Saturation field of competing exchange on a modulated body-centred cubic lattice, J = (1, 0.4, 0.5, −1)

Spins 1/2 sit on an infinite body-centred cubic lattice with a periodic pattern of couplings. Its 3D cell has three sites (A1, A2, B), and A2(−1,1,0) is A2 shifted by (−1,1,0) cells. Each cell's twelve bonds form four symmetry classes:
class 1, J₁ = 1: A1–A2, A1–A2(−1,1,0) (making chains)
class 2, J₂ = 0.4: A1–B(−1,0,0), A1–B(0,1,0), A2–B(0,0,−1), A2–B(1,1,−1) (making one-dimensional strands)
class 3, J₃ = 0.5: A1–A2(−1,0,0), A1–A2(0,1,0) (making chains)
class 4, J₄ = −1: A1–B, A1–B(−1,1,0), A2–B(1,0,−1), A2–B(0,1,−1) (making one-dimensional strands)
H = Σ J Sᵢ·Sⱼ − h Σ Sᶻᵢ counts each bond once, with ħ = 1. Bound h*, the least h at which the fully polarized state is a ground state.

Bounds are rounded outwards (lower ones down, upper ones up). Gaps come from the printed bounds.

Let p₁, p₂, p₃, p₄ average the singlet projector Π = 1/4 − S·S by class, and n average ν = 1/2 − Sᶻ. A cell's energy exceeds the polarized state's by −2p₁ − 1.6 p₂ − p₃ + 4p₄ + 3hn. Since 0 ≤ Πᵢⱼ ≤ νᵢ + νⱼ, and the antiferromagnetic couplings sum to 3.8 at A1 and 1.6 at B, h* ≤ 3.8.

Give a magnon, or one flipped spin, the amplitudes u = 3, −3, 1 on A1, A2, B, changing sign with each step along the third axis. A bond's Π is then (Δu)²/2, and by class Σ(Δu)² is 2 × 6² = 72, 4 × 2² = 16, 2 × 6² = 72 and 4 × 2² = 16. So h* ≥ (72 + 0.4 × 16 + 0.5 × 72 − 16)/(2 × 19) = 246/95 > 2.589.

A search for compact bound states of two, three or four magnons found none that beats one magnon.

Spread the coefficients of −2p₁ − 1.6 p₂ − p₃ + 4p₄ + 3hn over a cluster to make an operator W, perhaps with added terms whose weights cancel over equivalent places. If W ≥ 0, then summing its symmetry copies shows that no state lies below the polarized one, so h* ≤ h. Here is one of 12 clusters tried with tuned weights, the best trade-off of bound and simplicity in its size range:
I, a square with two of its 22 neighbours: A1, A2, A1(1,0,0), B(0,1,0), A2(0,1,0), B(0,1,−1)
The table has the best h at which a search by Newton's method certified each, to 0.001, with the number of free weights in brackets.
cluster | sites | equal weights | tuned weights | added pair terms | added three-site terms | gap relative to 2.589 | seconds
I | 6 | 3.129 | 2.591 (2) | 2.591 (4) | 2.591 (8) | 0.077% | 0.9

At h = 2.6, number the sites of I from 1 to 6 and share out these weights evenly:
Π, class 1, total −2: −2 over 1–2, 3–5
Π, class 2, total −1.6: −1.6 over 1–4, 5–6
Π, class 3, total −1: −0.2 over 1–5; −0.8 over 2–3
Π, class 4, total 4: 4 over 2–6, 3–4
ν, A sites, total 5.2: 2.9 over 1, 5; 2.3 over 2, 3
ν, B sites, total 2.6: 2.6 over 4, 6
With 1 to 6 flipped spins, W's lowest levels are 0.0037, 0.18, 1.3, 2.5, 5.1, 7.8. Interval Cholesky factorization proves W ≥ 0.0036 outside the polarized state, where it vanishes, so h* ≤ 2.6. The table's 2.591 comes from a separate certificate at that h, with the weights tuned to seven decimals.

The best upper bound is the table's entry for I with tuned weights, whose certificate isn't printed. So 2.589 ≤ h* ≤ 2.591. The two sides are only 0.002 apart.